Cutting an acyclic C₁₄H₁₆ non-Kekulé diradical into fragments: lower bounds in the Hubbard model

The molecule is C₁₄H₁₆, with the SMILES [CH2]C=CC(=C)C([CH2])=CC=C(C=C)C=C. Its 14 carbons, numbered in that order, have one π orbital each, and the 13 bonds are 1–2–3–4–5, 6–7, 8–9–10–11–12, 13–14, 4–6, 6–8 and 10–13. The Hamiltonian is H = −t Σ hᵢⱼ + U Σ nᵢ↑nᵢ↓, where hᵢⱼ = Σσ (c†ᵢσ cⱼσ + h.c.) hops along a bond. Here t = 1 and U = 6, so energies are in units of t.

We bound E₀, the lowest energy of this finite lattice model with 14 π electrons, using interacting pieces of at most six atoms.

Bounds are rounded outwards (lower ones down, upper ones up). Gaps and percentages come from the printed numbers.

From above, the best determinant found, which breaks spin symmetry with |n↑ − n↓| up to 0.95, gives −4.195 and a matrix-product state of bond dimension 200 gives E₀ ≤ −5.475, with a hopping energy of −9.99. For a lower bound, put xᵢ = nᵢ − 1 and qᵢ = xᵢ²/2. Since Σxᵢ = 0, the on-site terms equal 6Σqᵢ. If H is cut into pieces, E₀ is at least the sum of their lowest eigenvalues, each taken over all electron numbers N and spins S (Anderson's bound).

Start with the stars (an atom and its neighbours). A piece that lies inside a larger one is dropped. Each term is shared equally among those of the nine pieces that contain it. Like pieces share a row.

piece | how many | N, S | energy ≥
−h₁₂ − (1/2)h₂₃ + 6q₁ + 3q₂ + 2q₃ | 1 | 3, 1/2 | −0.8765
−(1/2)(h₂₃ + h₃₄) + 3q₂ + 2(q₃ + q₄) | 1 | 3, 1/2 | −0.5712
−(1/2)(h₃₄ + h₄₆) − h₄₅ + 2(q₃ + q₄ + q₆) + 6q₅ | 2 | 4, 1 | −1.1116
−(1/2)(h₆₈ + h₈₉) + 2(q₆ + q₈ + q₉) | 1 | 3, 1/2 | −0.6181
−(1/2)(h₈₉ + h₉,₁₀) + 2(q₈ + q₉) + (3/2)q₁₀ | 1 | 3, 1/2 | −0.6500
−(1/2)(h₉,₁₀ + h₁₀,₁₁ + h₁₀,₁₃) + 2q₉ + (3/2)q₁₀ + 3(q₁₁ + q₁₃) | 1 | 4, 1 | −0.7852
−(1/2)h₁₀,₁₁ − h₁₁,₁₂ + (3/2)q₁₀ + 3q₁₁ + 6q₁₂ | 2 | 3, 1/2 | −0.8901

So E₀ ≥ −0.8765 − 0.5712 − 2×1.1116 − 0.6181 − 0.6500 − 0.7852 − 2×0.8901 = −7.5044. The pieces' ground states disagree: ⟨h₃₄⟩ is 0.68 in {3, 4, 5, 6} but 1.14 in {2, 3, 4} (the symmetry-averaged trial state has 0.69), and ⟨q₁₀⟩ is 0.030 in {10, 11, 12} but 0.116 in {9, 10, 11, 13} (the trial state has 0.070). Moving a little of a term to the piece where it contributes the higher energy raises the sum.

The next table tunes the shares, then adds a free-electron piece that spans the whole graph (its minimum is −Σ|one-electron levels|), and then lets overlapping pieces trade terms Sᵢ·Sⱼ, xᵢxⱼ and longer hops that cancel in the sum.

pieces | how many | atoms in each | equal | tuned | free piece | trades | gap/hopping energy | seconds
bonds | 13 | 2 | −12.717 | −12.422 | −11.173 | −11.173 | 57% | 1.7
stars | 9 | 3–4 | −7.505 | −6.227 | −6.227 | −6.140 | 6.7% | 3.5
connected triples | 15 | 3 | −8.334 | −7.071 | −7.071 | −6.957 | 15% | 5.0
connected sets of four | 19 | 4 | −8.190 | −6.071 | −6.071 | −5.944 | 4.7% | 13
bonds with all their neighbours | 8 | 4–6 | −7.381 | −5.894 | −5.894 | −5.793 | 3.2% | 15

For the bonds with all their neighbours, the three steps remove 78%, 0% and 5% of the equal shares' gap.

Here is a whole certificate on the bonds with all their neighbours, with the shares from the column “tuned” rounded. Copies are images under the symmetry (11↔13, 12↔14). A piece's slack is its mean in the symmetry-averaged trial state less its bound.

piece | copies | N, S | energy ≥ | slack
−h₁₂ − 0.85h₂₃ − 0.25h₃₄ + 6q₁ + 5.9q₂ + 3.7q₃ − 0.15q₄ | 1 | 4, 0 | −0.979 | 0.044
−0.15h₂₃ − 0.45h₃₄ − 0.55h₄₅ − 0.25h₄₆ + 0.1q₂ + 2.1q₃ + 3.15q₄ + 3.35q₅ − 0.05q₆ | 1 | 4, 0 or 6, 0 | −0.602 | 0.045
−0.3h₃₄ − 0.45(h₄₅ + h₄₆) − 0.35h₆₇ − 0.2h₆₈ + 0.2q₃ + 3.05q₄ + 2.65q₅ + 2.3q₆ + 2.1q₇ − 0.05q₈ | 1 | 6, 0 | −0.742 | 0.040
−0.3(h₄₆ + h₈₉) − 0.65h₆₇ − 0.7h₆₈ − 0.05q₄ + 3.8(q₆ + q₈) + 3.9q₇ + 0.2q₉ | 1 | 4, 0 or 6, 0 | −0.859 | 0.065
−0.1h₆₈ − 0.45h₈₉ − 0.3h₉,₁₀ − 0.05q₆ + 1.95q₈ + 2.95q₉ + 0.3q₁₀ | 1 | 3, 1/2 or 5, 1/2 | −0.422 | 0.070
−0.25h₈₉ − 0.3h₉,₁₀ − 0.1(h₁₀,₁₁ + h₁₀,₁₃) + 0.3q₈ + 2.35q₉ + 1.3q₁₀ + 0.05(q₁₁ + q₁₃) | 1 | 5, 1/2 | −0.356 | 0.064
−0.2h₉,₁₀ − 0.75h₁₀,₁₁ − 0.15h₁₀,₁₃ − h₁₁,₁₂ + 0.25q₉ + 2.2q₁₀ + 5.95q₁₁ + 6q₁₂ | 2 | 5, 1/2 | −0.977 | 0.055

So E₀ ≥ −0.979 − 0.602 − 0.742 − 0.859 − 0.422 − 0.356 − 2×0.977 = −5.914. The slacks of all copies add up to 0.438, which is this certificate's gap up to rounding, and 25% of that lies in the piece on {9, 10, 11, 12, 13} and its image. The best entry in the table of all the cuts gives −5.793 ≤ E₀ ≤ −5.475.